Frustrating spins 1/2 on a polyhedron of 3 triangles, 3 quadrilaterals and 1 pentagon

All 8 sites have spin s = 1/2. H = Σ J Sᵢ·Sⱼ over 13 bonds:
J = 1 on 1–2, 1–3, 2–5, 4–5, 5–6, 6–8, 7–8
J = x on 1–8, 2–3, 3–4, 3–7, 4–7, 6–7
As x rises from 0, bound the first point x* at which the ground state's total spin changes.

Bounds are rounded outwards (lower ones down, upper ones up), and the intercepts and slopes of the states' lines are rounded up. Percentages come from the printed bounds.

Write H = A + xB. For x ≤ 0, Lieb–Mattis applies to the sublattices {1,5,8} and {2,3,4,6,7}, of spins 3×1/2 = 3/2 and 5×1/2 = 5/2, so S = 1. Let E be the lowest energy with S = 1, and F that of the other 4 sectors. Certified diagonalization (<0.1 s) gives, at x = 0:
S | multiplets | energy ≥ | slope ⟨B⟩ ≤
0 | 14 | −2.881 | −0.122
1 | 28 | −3.121 | 0.896
2 | 20 | −1.919 | 1.268
3 | 7 | −0.432 | 1.358
4 | 1 | 1.749 | 1.501

Split B into solvable pieces, with S(…) summing spins:
  0.5 S₃·S(2,4,7) ≥ −0.5×(1/2)×(3/2 + 1) = −0.625; likewise S₇·S(3,4,6)
  0.5 S₃·S(2,4) ≥ −0.5×(1/2)×(1 + 1) = −0.5; likewise S₇·S(4,6)
  S₁·S₈ ≥ −(1/2)×(1/2 + 1) = −0.75
Pairs in several pieces get their full J: 2×0.5 = 1 on 2–3, 3–4, 3–7 (and pairs equivalent by symmetry). So B ≥ −2×0.625 − 2×0.5 − 0.75 = −3. By Weyl, F ≥ −2.881 − 3x while E's state at x = 0 gives E ≤ −3.12 + 0.896x, so x* ≥ 0.239/3.896 ≥ 0.0613.

E and F are concave, so they lie above their chords and below their states' lines ⟨A⟩ + x⟨B⟩. The spin holds while one of E's lines is under F's chords, and has changed once one of F's lines is under E's chords. A coarse scan first finds the spin changed at x = 0.5, so start there.
x = 0.5: E ≥ −2.935 with line −2.755 − 0.358x, and F ≥ −3.065 (S = 0) with line −2.753 − 0.623x.
  −3.12 + 0.896x minus F's chord is −0.239 at 0 and 0.393 at 0.5, so x* ≥ 0.5×0.239/0.632 ≥ 0.18.
  −2.753 − 0.623x minus E's chord is 0.368 at 0 and −0.1295 at 0.5, so x* ≤ 0.5×0.368/0.4975 ≤ 0.37.
x = 0.3: E ≥ −2.929 with line −3.016 + 0.294x, and F ≥ −2.963 (S = 0) with line −2.837 − 0.414x.
  −3.016 + 0.294x minus F's chord is −0.135 at 0 and 0.0352 at 0.3, so x* ≥ 0.3×0.135/0.1702 ≥ 0.237.
  −2.837 − 0.414x minus E's chord is 0.284 at 0 and −0.0322 at 0.3, so x* ≤ 0.3×0.284/0.3162 ≤ 0.270.
x = 0.25: E ≥ −2.948 with line −3.055 + 0.435x, and F ≥ −2.943 (S = 0) with line −2.85 − 0.367x.
  [0, 0.25] is safe: at worst, at 0.25, −2.946 < −2.943.
  −3.055 + 0.435x minus F's chord is −0.00325 at 0.25 and 0.0385 at 0.3, so x* ≥ 0.25 + 0.05×0.00325/0.04175 ≥ 0.2538.
  −2.85 − 0.367x minus E's chord is 0.00625 at 0.25 and −0.0311 at 0.3, so x* ≤ 0.25 + 0.05×0.00625/0.03735 ≤ 0.2584.
x = 0.26: E ≥ −2.943 with line −3.0489 + 0.4077x, and F ≥ −2.9465 (S = 0) with line −2.8484 − 0.3767x.
  −3.0489 + 0.4077x minus F's chord is −0.003975 at 0.25 and 0.003602 at 0.26, so x* ≥ 0.25 + 0.01×0.003975/0.007577 ≥ 0.2552.
  −2.8484 − 0.3767x minus E's chord is 0.005425 at 0.25 and −0.003342 at 0.26, so x* ≤ 0.25 + 0.01×0.005425/0.008767 ≤ 0.2562.
x = 0.2557: E ≥ −2.9447 with line −3.0518 + 0.4193x, and F ≥ −2.9449 (S = 0) with line −2.8495 − 0.3726x.
  −3.0489 + 0.4077x minus F's chord is −0.003975 at 0.25 and 0.00024889 at 0.2557, so x* ≥ 0.25 + 0.0057×0.003975/0.00422389 ≥ 0.2553.
  −2.8495 − 0.3726x minus E's chord is 0.00535 at 0.25 and −0.00007382 at 0.2557, so x* ≤ 0.25 + 0.0057×0.00535/0.00542382 ≤ 0.2557.

So 0.2553 ≤ x* ≤ 0.2557. The width is 0.16% of the lower end, and Weyl's bound reached 24% of that end. To first order in x, S = 0 would cross at (−2.881 + 3.121)/(0.896 + 0.122) ≈ 0.236. Classical spins start to cant near 0.0757. Further diagonalization finds a ground state with S = 0 at x = 0.257, 0.5, 1, 1.5, 2, 3, 5 and 10.